Moment hierarchy for the spin-1/2 Heisenberg model on a six-coordinated tetragonal net, J = (1, 1, 1)

Spins 1/2 sit on an infinite six-coordinated tetragonal net. Its 3D cell has four sites (A1 to A4), and A1(0,0,1) is A1 shifted by (0,0,1) cells. Each cell's twelve bonds form three symmetry classes:
class 1, J₁ = 1: A1–A1(0,0,1), A2–A2(0,0,1), A3–A3(0,0,1), A4–A4(0,0,1) (making chains)
class 2, J₂ = 1: A1–A2, A1–A3, A2–A4, A3–A4 (making squares)
class 3, J₃ = 1: A1–A4(0,1,0), A1–A4(0,1,1), A2–A3(1,0,0), A2–A3(1,0,−1) (making chains)
H = Σ J Sᵢ·Sⱼ counts each bond once, with ħ = 1. Bound the ground-state energy per site, e.

Bounds and proved ranges are rounded outwards (lower ends down, upper ends up). Gaps and percentages come from the printed numbers.

Let c₁, c₂, c₃ be the means of ⟨S·S⟩ over each class. Then e = c₁ + c₂ + c₃. Squares give a first bound. Their four-spin terms cancel by S×S = iS, and an unbonded pair is given its extreme S·S.
Let S be A1's spin, and L₁ the sum over A1(0,0,1), A1(0,0,−1), L₂ the sum over A2, A3 and L₃ the sum over A4(0,1,0), A4(0,1,1). For U = −3.2 S − 0.4 L₁ − 0.5 L₂ − 0.4 L₃ + iS×(0.9 L₁ + L₂ + 0.8 L₃) and V = 1.6 + S·(0.9 L₁ + L₂ + 0.8 L₃),
  0 ≤ U†·U + V² = 10.24 + 9.67 S·L₁ + 10.8 S·L₂ + 8.96 S·L₃ + 0.7675 L₁² + 1.75 L₁·L₂ + 1.4 L₁·L₃ + L₂² + 1.6 L₂·L₃ + 0.64 L₃².
On average S·L₁ = 2c₁, S·L₂ = 2c₂, S·L₃ = 2c₃, L₁² ≤ 2, L₁·L₂ ≤ 1, L₁·L₃ ≤ 0.5 + 2c₃, L₂² ≤ 2, L₂·L₃ ≤ 1 and L₃² = 1.5 + 2c₁, so 20.62 c₁ + 21.6 c₂ + 20.72 c₃ ≥ −18.785.
Multiplying by 0.04826 gives e ≥ −0.90657 + R, with the remainder R = 0.00488 c₁ − 0.04242 c₂ + 0.00006 c₃ (rounded away from zero). Since c₁ ≥ −3/4, c₂ ≤ 1/4 and c₃ ≥ −3/4, R ≥ −0.01431. So e ≥ −0.9209.

Any state bounds e from above. These repeat a unit along the given cell vectors, perhaps with commuting or disjoint gates on top, so that interval arithmetic can evaluate them on the infinite lattice.
optimized unit | repeated by | e ≤
eight unentangled spins | (1,0,0) (0,1,0) (0,0,2) | −0.5 + 10⁻⁶
eight spins with 24 commuting gates exp(−iθSᶻSᶻ), one a bond, in local axes | (1,0,0) (0,1,0) (0,0,2) | −0.6559
one 16-site cluster | (1,0,0) (0,1,0) (0,0,4) | −0.6076
one 16-site cluster joined by four 4-site gates | (1,0,1) (1,0,−3) (0,1,2) | −0.6657

The matrix ⟨P†Q⟩ over any list of operators is positive semidefinite in every state. A ground state averaged over symmetries keeps its energy, so entries can be equated under translations and 16 point operations, and many vanish or coincide by spin symmetries and time reversal. Optimizing over the remaining entries, or moments, is a semidefinite program, whose dual certificate is verified in interval arithmetic. The list is centred on A1, with 1 included, and reach is the sum of an operator's sites' distances from the centre, in bonds. For example, with A1, A1(0,0,1), A2 as sites 0 to 2, the matrix's real part, summed over components, includes
P \ Q | S₀ | S₁ | S₂ | iS₀×S₁ | iS₀×S₂
S₀ | 3/4 | c₁ | c₂ | −c₁ | −c₂
S₁ | c₁ | 3/4 | ⟨S₁·S₂⟩ | c₁ | 0
S₂ | c₂ | ⟨S₁·S₂⟩ | 3/4 | 0 | c₂
iS₀×S₁ | −c₁ | c₁ | 0 | 3/8 − (1/2)c₁ | (1/2)⟨S₁·S₂⟩
iS₀×S₂ | −c₂ | 0 | c₂ | (1/2)⟨S₁·S₂⟩ | 3/8 − (1/2)c₂

rung | operators added (how many) | moments | e ≥ | relative gap to −0.6657 | uncertified c₁, c₂, c₃ | seconds
1 | Sᵢ to reach 1 (7) | 8 | −1.5938 | 139% | −0.66, −0.75, −0.19 | <0.1
2 | Sᵢ to reach 3 (60) | 86 | −1.5938 | 139% | −0.66, −0.75, −0.19 | <0.1
3 | Sᵢ·Sⱼ on bonds to reach 4 (43) | 192 | −1.0752 | 62% | −0.41, −0.52, −0.15 | <0.1
4 | Sᵢ×Sⱼ on bonds to reach 4 (43) | 391 | −0.7709 | 16% | −0.30, −0.36, −0.11 | 0.2
5 | rank-2 SᵢSⱼ on bonds to reach 4 (43) | 391 | −0.7709 | 16% | −0.30, −0.36, −0.11 | 0.2
6 | products of spins two steps apart to reach 2 (87) | 904 | −0.7596 | 14% | −0.30, −0.35, −0.11 | 0.8
7 | three-spin products to reach 2 (60) | 1122 | −0.7577 | 14% | −0.30, −0.36, −0.10 | 1
8 | Sᵢ to reach 4 (123); Sᵢ×Sⱼ on bonds to reach 6 (123); products of spins two steps apart to reach 3 (147); three-spin products to reach 3 (164) | 4140 | −0.7455 | 12% | −0.29, −0.36, −0.10 | 42
Rank 2 is the symmetric traceless part of the tensor product, and pairs two steps apart get all three products. Three-spin products live on connected triples, as Sᵢ(Sⱼ·Sₖ) and Sᵢ·(Sⱼ×Sₖ). The levels of a two-arm star require 2c₂ ≥ −1, but rungs 1, 2 and 3 have −1.50, −1.50 and −1.04. Rung 4 has −0.72.

Starting from rung 7's −0.7577, each group of operators is either dropped or extended by one shell, and the extensions' gains were used to choose rung 8:
operators | e ≥ if dropped | next reach (how many) | moments | e ≥ if extended
Sᵢ | −0.7808 | 4 (123) | 1885 | −0.7532
Sᵢ·Sⱼ on bonds | −0.7582 | 5 (101) | 1514 | −0.7574
Sᵢ×Sⱼ on bonds | −0.7746 | 5 (101) | 1901 | −0.7517
rank-2 SᵢSⱼ on bonds | −0.7577 | 5 (101) | 2293 | −0.7577
products of spins two steps apart | −0.7674 | 3 (147) | 1513 | −0.7565
three-spin products | −0.7596 | 3 (164) | 1614 | −0.7537
Dropping Sᵢ costs most, 0.0231 or 25% of that rung's gap. Of the extensions that were run, that of Sᵢ×Sⱼ on bonds gains most, 0.006 or 6.5% of that rung's gap. Adding Sᵢ·Sⱼ on bonds gained 0.5186 at first, but only 0.0005 of that is lost by dropping them now.

Rung 8 raises the −0.9209 worked out above to −0.7455, with a separate certificate that isn't printed. So −0.7455 ≤ e ≤ −0.6657, which is 0.1657 to 0.2455 below the unentangled state's −0.5. Diagonalizing 20 sites with periods (1,0,0) (0,1,2) (0,1,−3) gives an uncertified −0.7109. Minimizing and maximizing a mean under rung 7 and e ≤ −0.6657 bounds it too.
symmetry-averaged mean | rung 8, uncertified | best trial state | proved range
c₁ | −0.295 | −0.276 | −0.443 to −0.030
c₂ | −0.355 | −0.339 | −0.472 to −0.164
c₃ | −0.096 | −0.051 | −0.281 to 0.036
S·S on A1–A2(0,0,1) (2 steps) | 0.186 | not run | ≥ −0.005
S·S on A1–A4(0,1,−1) (2 steps) | 0.125 | not run | ≥ −0.142
S·S on A1–A4(0,0,1) (3 steps) | −0.182 | not run | −0.368 to 0.128
S·S on A1–A2(0,0,2) (3 steps) | −0.110 | not run | not run
S·S on A1–A4(0,0,2) (4 steps) | 0.111 | not run | not run

At other values of J₃, rung 7 and a state with commuting gates, its repeating unit and angles chosen afresh for each row, give these bounds, beside the rung's uncertified means:
J₃ | e ≥ | e ≤ | relative gap | c₁ | c₂ | c₃ | S·S on A1–A2(0,0,1)
0.25 | −0.7122 | −0.6403 | 11% | −0.35 | −0.36 | −0.02 | 0.21
0.5 | −0.7208 | −0.6430 | 12% | −0.34 | −0.36 | −0.05 | 0.21
0.75 | −0.7356 | −0.6480 | 14% | −0.32 | −0.36 | −0.07 | 0.20
1.25 | −0.7884 | −0.6739 | 17% | −0.26 | −0.35 | −0.14 | 0.17
1.5 | −0.8290 | −0.7166 | 16% | −0.21 | −0.35 | −0.18 | 0.14
2 | −0.9464 | −0.8108 | 17% | −0.06 | −0.31 | −0.29 | 0.04